Quantum bond vibrations in an acyclic C₁₄H₁₆ skeleton

In a Su–Schrieffer–Heeger model without Coulomb terms, 14 π electrons in all, each of spin ½, move on 14 carbon atoms, bonded along 1–2–3–4–5–6–7–8–9–10, 5–14, 6–13, 7–11–12. The one-electron matrix h has −t on each of the 13 bonds, and each t is the coordinate of its own untruncated oscillator, with the potential (t − 1)²/κ and the quantum ω. In units of an unstrained bond's hopping, κ = 0.5 and ω = 0.2. Enclose the ground energy E, counted from the free oscillators' zero-point energy.

Bounds are rounded outwards (lower ones down, upper ones up), and both terms of a bond's energy are rounded so as to lower it. The tables' gaps come from the printed numbers.

At t = 1, det(x + h) = (x³ + x² − 2x − 1)(x³ − x² − 2x + 1)(x⁸ − 8x⁶ + 17x⁴ − 10x² + 1). The occupied Hückel levels are −2.232, −1.802, −1.464, −1.247, −0.865, −0.445, −0.354, which give −16.818. A Lewis structure that doubles 1–2, 3–4, 5–14, 6–13, 7–8, 9–10, 11–12, at t = 1.5, gives E ≤ −7·2.5 = −17.5.

At any geometry the electrons' energy is at least −tr|X|, with X = h − μ, and tr|X| ≤ tr(A + XA⁻¹X)/2 for every matrix A > 0. That is quadratic in the t's, so H lies above a set of softened harmonic oscillators. For μ = 0 and a diagonal A, each atom adds −A/2. A bond gains −ct², with c the mean of 1/A on its two atoms, and its ground energy is −c/(1 − κc) + (ω/2)(√(1 − κc) − 1).
A = 1.9, as in McClelland's bound, gives E ≥ −14·0.95 − 13(0.7143 + 0.0142) = −22.7705. Better, take A = 1.4 on the five atoms with one bond, 1.9 on the six atoms with two bonds and 2.3 on the three atoms with three bonds:
three bonds of type 1–2: c = 165/266, 1 − κc = 367/532, energy −0.8992 − 0.017
two bonds of type 1–3: c = 185/322, 1 − κc = 459/644, energy −0.8062 − 0.0156
three bonds of type 2–2: c = 10/19, 1 − κc = 14/19, energy −0.7143 − 0.0142
three bonds of type 2–3: c = 210/437, 1 − κc = 332/437, energy −0.6326 − 0.0129
two bonds of type 3–3: c = 10/23, 1 − κc = 18/23, energy −0.5556 − 0.0116
So E ≥ −(5·1.4 + 6·1.9 + 3·2.3)/2 − 3·0.9162 − 2·0.8218 − 3·0.7285 − 3·0.6455 − 2·0.5672 = −22.2986.

From above, relaxing the bonds to t = 1 + κp, with p the bond order, moves the levels to −2.84, −2.38, −1.96, −1.70, −1.27, −0.73, −0.60, at an elastic cost of 3.093. From the unrounded levels, that determinant gives E ≤ −19.852, and mixing in states with one phonon and one electron–hole pair gives E ≤ −19.903 (30 ms). The unrounded levels' HOMO–LUMO gap goes from 0.707 to 1.194. The tables give upper minus lower bound relative to the upper bound's gain over Hückel, here 3.085. The choice A = |X|, with μ at the Fermi level, makes the inequality exact at one geometry. At the relaxed one its diagonal is 1.33, 1.82, 1.70, 1.67, 2.07, 2.05, 1.96, 1.62, 1.83, 1.30, 1.80, 1.34, 1.24, 1.23. The first two rows are worked above, and each later bound is a separate certificate with a full matrix A.
A | E ≥ | gap
a number | −22.7705 | 93%
by number of bonds | −22.2986 | 78%
|X| with every t ≈ 1.32 | −20.448 | 18%
|X| at the relaxed geometry | −20.133 | 7.5%
optimized (10 ms) | −20.128 | 7.3%

At the relaxed geometry the comparison potential touches the true one and is convex, so for classical nuclei that geometry is the global minimum (to 10⁻⁶ in energy). The optimized A leaves frequencies of 0.69, 0.71, 0.73, 0.73, 0.74, 0.77, 0.78, 0.82, 0.85, 0.85, 0.86, 0.87, 0.88 times ω. Against the determinant it loses 0.276, 1.6% of that in the potential's minimum and 98.4% in zero-point energy, while the phonon admixture gains 0.051. Uncertified:
bonds | Hückel p | relaxed t | mean t in the lower bound
1–2 | 0.87 | 1.46 | 1.45
2–3 | 0.48 | 1.20 | 1.21
3–4 | 0.80 | 1.42 | 1.41
4–5 | 0.45 | 1.19 | 1.20
5–6 | 0.37 | 1.16 | 1.16
5–14 | 0.81 | 1.43 | 1.42
6–7 | 0.40 | 1.18 | 1.18
6–13 | 0.83 | 1.43 | 1.42
7–8 | 0.72 | 1.39 | 1.37
7–11 | 0.44 | 1.19 | 1.19
8–9 | 0.51 | 1.22 | 1.22
9–10 | 0.86 | 1.45 | 1.44
11–12 | 0.89 | 1.46 | 1.45

one change | range of relaxed t | E ≥, relaxed A | E ≥, optimized A | E ≤ | gap
ω = 0.03 | as above | −19.895 | −19.895 | −19.860 | 1.2%
ω = 0.3 | as above | −20.273 | −20.263 | −19.925 | 11%
ω = 0.5 | as above | −20.553 | −20.526 | −19.966 | 18%
ω = 1 | as above | −21.253 | −21.154 | −20.048 | 34%
κ = 0.1 | 1.04 to 1.09 | −17.485 | −17.484 | −17.428 | 9.2%
κ = 0.2 | 1.07 to 1.18 | −18.148 | −18.147 | −18.042 | 8.6%
κ = 0.3 | 1.10 to 1.27 | −18.811 | −18.808 | −18.658 | 8.2%
κ = 1.2 | 1.33 to 2.14 | −24.774 | −24.766 | −24.362 | 5.4%
κ = 1.5 | 1.39 to 2.43 | −26.779 | −26.771 | −26.315 | 4.8%